Anticommutation bounds for the XY model on a 10-site fragment of the triangular lattice

With Pauli matrices X, Y, Z on 10 sites, H is the sum of
4XᵢXⱼ + YᵢYⱼ on i–j = 1–2, 1–3, 2–3, 2–5, 2–6, 3–6, 3–7, 4–5, 4–9, 5–6, 5–9, 6–7, 7–8, 7–10, 8–10
Bound its lowest eigenvalue E₀.

Bounds, including those on the stars' eigenvalues, are rounded outwards (lower ones down, upper ones up). Percentages come from the printed bounds.

The 30 terms alone give E₀ ≥ −15×4 − 15×1 = −75. If strings P anticommute in pairs, (Σ cP)² = Σ c². Split H into such groups, and add up their minima:
  4X₁X₂ + Y₁Y₃ ≥ −√17
  Y₁Y₂ + 4X₂X₃ ≥ −√17
  4X₁X₃ + Y₃Y₆ ≥ −√17
  Y₂Y₃ + 4X₂X₅ ≥ −√17
  Y₂Y₅ + 4X₅X₉ ≥ −√17
  4X₂X₆ + Y₅Y₆ ≥ −√17
  Y₂Y₆ + 4X₆X₇ ≥ −√17
  4X₃X₆ + Y₆Y₇ ≥ −√17
  4X₃X₇ + Y₇Y₁₀ ≥ −√17
  Y₃Y₇ + 4X₇X₁₀ ≥ −√17
  4X₄X₅ + Y₄Y₉ ≥ −√17
  Y₄Y₅ + 4X₄X₉ ≥ −√17
  4X₅X₆ + Y₅Y₉ ≥ −√17
  4X₇X₈ + Y₈Y₁₀ ≥ −√17
  Y₇Y₈ + 4X₈X₁₀ ≥ −√17
So E₀ ≥ −15×√17 ≥ −61.847.

Or split H into stars, each with half of each of one site's bonds. Their lowest eigenvalues are at least −4.124 for {1,4,8,9,10} and −8.085 for {2,3,5,6,7}, so E₀ ≥ −61.045.

From above, take a stabilizer state with X₁X₂ = Y₁Y₂ = X₃X₇ = Y₃Y₇ = X₄X₉ = Y₄Y₉ = X₅X₆ = Y₅Y₆ = X₈X₁₀ = Y₈Y₁₀ = −1. The other 20 terms average 0, as each anticommutes with one of these (X₁X₃ with Y₁Y₂, Y₁Y₃ with X₁X₂, X₂X₃ with Y₁Y₂, Y₂Y₃ with X₁X₂, X₂X₅ with Y₁Y₂, Y₂Y₅ with X₁X₂, X₂X₆ with Y₁Y₂, Y₂Y₆ with X₁X₂, …). So E₀ ≤ −5×4 − 5×1 = −25.

Diagonalization certifies −25.00001 ≤ E₀ ≤ −24.99999. Relative to that upper bound, the groups are 147% off, the stars 144% and the stabilizer state <0.001%. A moment bound minimizes ⟨H⟩ requiring only ⟨O†O⟩ ≥ 0, for O in the span of 1 and:
  the 30 single Paulis (51 moments after symmetry): E₀ ≥ −37.501, 50% off
  the 30 terms, knowing only which anticommute (Lovász): E₀ ≥ −61.847, 147% off
  the terms, with their true products (136 moments): E₀ ≥ −25.00001, <0.001% off
  + all strings on a site or bond (507 moments, 0.2 s): E₀ ≥ −25.00001, <0.001% off
  + products of touching terms (889 moments, 1 s): E₀ ≥ −25.00001, <0.001% off
  + products of any two terms (2519 moments, 25 s): E₀ ≥ −25.00001, <0.001% off

Uncertified means of each type of term:
term | Lovász | last relaxation | a ground state
XX | −0.970 | −0.333 | −0.333
YY | −0.243 | −0.333 | −0.333